Handy–Bessis bounds for the potential 0.5/r + r + 0.25r² (three dimensions, ℓ = 0)

A particle in three dimensions has H = p² + V(r), with V = 0.5/r + r + 0.25r² and ħ = 2m = 1. Its angular momentum is ℓ = 0. Bound the lowest level of this sector, E₀.

Bounds, including derived ones, are rounded outwards (lower ones down, upper ones up). Widths come from the printed numbers.

The reduced radial function u obeys −u″ + Uu = Eu, with U = V, and vanishes at the origin like r. The lowest state has no node, so μₜ = ∫rᵗ Gu dr, with G = r, are the moments of a positive measure. For a test function Gh, (H − E)Gh = GR with
  R = −h″ − 2r⁻¹h′ + (0.25r² + r + 0.5r⁻¹ − E)h.
At E = E₀, ∫GRu dr = 0. Taking h = rᵗ gives
  0.25μₜ₊₂ + μₜ₊₁ − Eμₜ + 0.5μₜ₋₁ − t(t + 1)μₜ₋₂ = 0
With μ₀ = 1, in terms of E, μ₁ and μ₋₁,
  μ₂ = 4E − 4μ₁ − 2μ₋₁
  μ₃ = −2 − 16E + 16μ₁ + 4Eμ₁ + 16μ₋₁
  μ₄ = 32 + 64E + 16E² − 66μ₁ − 32Eμ₁ − 64μ₋₁ − 8Eμ₋₁
  μ₅ = −128 − 272E − 128E² + 320μ₁ + 192Eμ₁ + 16E²μ₁ + 260μ₋₁ + 96Eμ₋₁

Their Hankel matrix must be positive, also when weighted by r⁻¹. For instance,
  μ₂ − μ₁² = 4E − 4μ₁ − 2μ₋₁ − μ₁² ≥ 0
  μ₁μ₃ − μ₂² = −16E² − 2μ₁ + 16Eμ₁ + 16Eμ₋₁ + 4Eμ₁² − 4μ₋₁² ≥ 0
Where that fails, some h has R > 0, which the integral above forbids at E₀. At E = 2.8,
  h = r² − 7r + 13
  h′ = 2r − 7
  h″ = 2
  R = 0.25r⁴ − 0.75r³ − 6.55r² + 33.1r − 45.9 + 20.5r⁻¹
R is positive for r > 0, with minimum 0.58 at r ≈ 1.08. As h > 0 too, the local energy E + R/h exceeds E, and E₀ > 2.8 (Barta).
At E = 4,
  h = r⁴ − 10r³ + 30r² − 12r − 43
  h′ = 4r³ − 30r² + 60r − 12
  h″ = 12r² − 60r + 60
  R = 0.25r⁶ − 1.5r⁵ − 6.5r⁴ + 67.5r³ − 167.75r² + 140r − 14 + 2.5r⁻¹
R is positive for r > 0, with minimum 0.22 at r ≈ 2.04. Here h changes sign at r ≈ 2.74. Kept only where h < 0, so that hR < 0, the test function is a trial state of energy below E, so E₀ < 4.
The table has the best bounds found as more moments are used, each with an exactly checked h. Diagonalization guides the search for E. The interval's width is relative to the first excitation energy in this sector, E₁ − E₀ ≈ 2.70.

moments up to | matrix size | E₀ | width | seconds
r² | 2 | ≥ 1.5 | — | 0.02
r⁴ | 3 | ≥ 2.96 | — | 0.03
r⁶ | 4 | [2.96, 3.79] | 0.31 | 0.04
r⁸ | 5 | [3.31, 3.50] | 0.070 | 0.04
r¹⁰ | 6 | [3.398, 3.435] | 0.014 | 0.05
r¹² | 7 | [3.398, 3.4066] | 0.0032 | 0.06
r¹⁴ | 8 | [3.40329, 3.40406] | 2.9×10⁻⁴ | 0.08
r¹⁶ | 9 | [3.403716, 3.40392] | 7.6×10⁻⁵ | 0.09
r²⁰ | 11 | [3.4037430, 3.4037458] | 1.0×10⁻⁶ | 0.1
r²⁴ | 13 | [3.40374503, 3.40374511] | 3.0×10⁻⁸ | 0.2

With moments up to r⁸: without the matrix weighted by r⁻¹, only E₀ ≥ −0.8 is found. Any positive factor may multiply both the measure and the test function, which changes the recursion. With moments up to r⁸, and factors scaled to the diagonalized state's size:

factor | E₀ | width
exp(−0.4r) | [3.385, 3.51] | 0.046
exp(−r) | [3.366, 3.421] | 0.020
exp(−3r) | [3.367, 3.417] | 0.019
exp(−0.14r²) | [3.397, 3.421] | 0.0089
exp(−0.3r²) | ≤ 3.451 | —
exp(−r²) | ≤ 3.58 | —

With the factor exp(−0.14r²),
  R = −h″ + (0.56r − 2r⁻¹)h′ + (0.1716r² + r + 0.84 + 0.5r⁻¹ − E)h
  0.1716μₜ₊₂ + μₜ₊₁ + [0.28(2t + 3) − E]μₜ + 0.5μₜ₋₁ − t(t + 1)μₜ₋₂ = 0
At E = 3.395,
  h = r⁶ − 11r⁵ + 33r⁴ + 50r³ − 388r² + 225r + 913
  h′ = 6r⁵ − 55r⁴ + 132r³ + 150r² − 776r + 225
  h″ = 30r⁴ − 220r³ + 396r² + 300r − 776
  R = 0.1716r⁸ − 0.8876r⁷ − 4.5322r⁶ + 39.385r⁵ − 74.4758r⁴ − 46.64r³ + 303.4508r² − 329.875r + 107.785 + 6.5r⁻¹
R is positive for r > 0, with minimum 0.84 at r ≈ 1.04. Also h > 0, so E₀ > 3.395.
At E = 3.43,
  h = r⁴ − 10r³ + 32.6r² − 21r − 50.4
  h′ = 4r³ − 30r² + 65.2r − 21
  h″ = 12r² − 60r + 65.2
  R = 0.1716r⁶ − 0.716r⁵ − 4.75584r⁴ + 38.5964r³ − 102.57064r² + 128.53r − 75.564 + 16.8r⁻¹
R is positive for r > 0, with minimum 0.14 at r ≈ 0.693. Here h changes sign at r ≈ 3.77, so E₀ < 3.43.

moments up to | E₀ with this factor | width | seconds
r² | ≥ 2.3 | — | 0.02
r⁴ | [3.11, 4.6] | 0.55 | 0.04
r⁶ | [3.27, 3.421] | 0.056 | 0.04
r⁸ | [3.397, 3.421] | 0.0089 | 0.05
r¹⁰ | [3.4032, 3.4043] | 4.1×10⁻⁴ | 0.06
r¹² | [3.40363, 3.403753] | 4.6×10⁻⁵ | 0.07
r¹⁴ | [3.4037429, 3.403752] | 3.4×10⁻⁶ | 0.09
r¹⁶ | [3.40374494, 3.40374520] | 9.6×10⁻⁸ | 0.1

Together, these bounds put E₀ in [3.40374503, 3.40374511]. E₀ is concave in the coefficient of r in V, with slope ⟨r⟩. The same method gives E₀ ≥ 3.2650487 at 0.9 and E₀ ≥ 3.5400755 at 1.1. The chords to E₀ ≤ 3.40374511 at 1 put ⟨r⟩ in [1.363, 1.387], and diagonalization gives 1.375.

Perturbation theory about the Coulomb potential −2/r, whose lowest state is r exp(−r), multiplies that state by 1 + h₁ + h₂ + …, with
  h₁ = (30r − 9r² − r³)/24
  h₂ = (16830r² − 7590r³ + 1095r⁴ + 396r⁵ + 20r⁶)/23040
Its partial sums, of the terms as rounded, compare with the best bounds on E₀ as follows.

order | energy term | sum | (sum − nearer bound)/(E₁ − E₀)
0 and 1 | 3.75 | 3.750 | 0.13
2 | −161/128 ≈ −1.258 | 2.492 | −0.34
3 | 9027/1024 ≈ 8.815 | 11.307 | 2.9
4 | ≈ −117.262 | −105.955 | −41

Let E* be the lowest level for ℓ = 1. With test functions r² exp(−0.14r²) h,
  R = −h″ + (0.56r − 4r⁻¹)h′ + (0.1716r² + r + 1.4 + 0.5r⁻¹ − E)h
  0.1716μₜ₊₂ + μₜ₊₁ + [0.28(2t + 5) − E]μₜ + 0.5μₜ₋₁ − t(t + 3)μₜ₋₂ = 0
  μ₂ = (−3500 + 2500E − 2500μ₁ − 1250μ₋₁)/429
  μ₃ = (8213750 − 6250000E + 4147900μ₁ + 1072500Eμ₁ + 7415000μ₋₁)/184041
At E = 4.6,
  h = r⁴ + 500r³ − 1000r² − 12000r + 37400
  h′ = 4r³ + 1500r² − 2000r − 12000
  h″ = 12r² + 3000r − 2000
  R = 0.1716r⁶ + 86.8r⁵ + 327.44r⁴ − 3818.7r³ − 3280.16r² + 59580r − 115680 + 66700r⁻¹
R is positive for r > 0, with minimum 180 at r ≈ 1.44. Also h > 0, so E* > 4.6.
At E = 4.8,
  h = r⁴ − 10.4r³ + 34r² − 16r − 69.8
  h′ = 4r³ − 31.2r² + 68r − 16
  h″ = 12r² − 62.4r + 68
  R = 0.1716r⁶ − 0.78464r⁵ − 5.7256r⁴ + 49.6424r³ − 138.69768r² + 179.84r − 110.68 + 29.1r⁻¹
R is positive for r > 0, with minimum 0.15 at r ≈ 1.94. Here h changes sign at r ≈ 3.95, so E* < 4.8.
Moments up to r¹⁶ put E* in [4.75306911, 4.75306958], and E* − E₀ in [1.34932400, 1.34932455].